Replacing the long-range repulsion in the cation of triafulvalene by a short-range lower bound

The neutral parent is C₆H₄, with the SMILES C1=CC1=C1C=C1. Its six carbons, numbered in that order, have one π orbital each, and the seven bonds are 1–2–3–4–5–6, 1–3 and 4–6. The Hamiltonian is H = −t Σ hᵢⱼ + U Σ nᵢ↑nᵢ↓ + Σ Vᵢⱼ(nᵢ − 1)(nⱼ − 1), where hᵢⱼ = Σσ (c†ᵢσ cⱼσ + h.c.) hops along a bond. Here t = 2.4 eV and U = 11.26 eV. The geometry is idealized as flat, with bonds of 1.4 Å, regular rings and radial bonds from the rings; 1–3–4–6 is trans. The last sum has each pair of atoms once. At r Å apart, Vᵢⱼ is Ohno's form U/√(1 + (Ur/14.4)²) rounded to 0.01 eV, which at the shortest distances gives 7.59 eV at 1.40 Å, 4.81 eV at 2.705 Å and 3.57 eV at 3.82 Å.

E₀ is the lowest energy of this finite Pariser–Parr–Pople model with five π electrons. How much of the repulsion can a short-range model keep, while staying below it as an operator?

Bounds are rounded outwards (lower ones down, upper ones up), and the uniform repulsion W is rounded down. Errors come from the printed numbers.

Up to one-body terms the repulsion is ½Σᵢⱼ Vᵢⱼnᵢnⱼ, with Vᵢᵢ = U. Its rows for inequivalent atoms are:
atom 1: 11.26, 7.59, 7.59, 4.81, 3.57, 3.37
atom 3: 7.59, 7.59, 11.26, 7.59, 4.81, 4.81

Put xᵢ = nᵢ − ρᵢ, with ρ = (0.78, 0.78, 0.94, 0.94, 0.78, 0.78) rounded from the symmetry-averaged density of H's numerical ground state, so that Σxᵢ = 0; all eigenvalues below are on such neutral vectors. If V − W is positive semidefinite on them, dropping ½x·(V − W)x can only lower the energy. This is Onsager's argument, and it leaves the repulsion W and a one-body potential. The simpler model's ground state, tried in the full H, also gives an upper bound. A uniform on-site W can be as large as V's least eigenvalue, 2.095 eV, whose charge pattern is (0.19, 0.19, −0.66, 0.66, −0.19, −0.19). With W = 2.09 eV, the dropped term's mean in H's numerical ground state is spread over V's eigenvectors as follows.

eigenvalue v | ⟨x²⟩ along it | ½(v − 2.09)⟨x²⟩
2.095 | 0.6737 | 0.002
3.470 | 0.6229 | 0.430
3.870 | 0.6021 | 0.536
4.630 | 0.3867 | 0.491
13.485 | 0.1257 | 0.716

A small semidefinite program then chooses, for each of two ranges, a W that is positive semidefinite on neutral vectors and makes that mean nearly least, and V − W ⪰ 0 is checked exactly after rounding. The table has one entry of each symmetry class where some W isn't 0.

atom or pair | V | W on-site | W up to one bond
1 | 11.26 | 3.46 | 7.69
3 | 11.26 | 1.83 | 5.11
1–2 | 7.59 | 0 | 4.22
1–3 | 7.59 | 0 | 2.78
3–4 | 7.59 | 0 | 1.44

Each interacting model's energy is certified by Cholesky factorization in every spin sector, in about 0.05 s. The best determinant found gives −15.841 eV, which is 0.404 eV above the last row's upper bound. Errors are measured from that bound, as shares of this correlation energy.

W | largest eigenvalue of V − W | dropped term's mean in H's state | Σ⟨nᵢ↑nᵢ↓⟩ in the simpler model | E₀ ≥ | E₀ ≤ | lower bound's error
none (Hartree) | 13.49 | 4.694 | 1.01 | −21.329 | −15.806 | 1258%
uniform on-site | 11.40 | 2.175 | 0.87 | −18.547 | −16.098 | 570%
on-site | 10.28 | 1.250 | 0.82 | −17.565 | −16.156 | 327%
up to one bond | 0.40 | 0.120 | 0.82 | −16.368 | −16.243 | 30%
all of V | 0.00 | 0.000 | 0.81 | −16.246 | −16.245 | –

Cutting V off in the fluctuations x, while keeping the one-body potential, isn't safe. Taking U alone or U and the bonds' Vᵢⱼ as W leaves least eigenvalues of −9.17 and −11.11 eV in V − W, and gives energies of about −9.306 and −16.342 eV, the first of which is above E₀.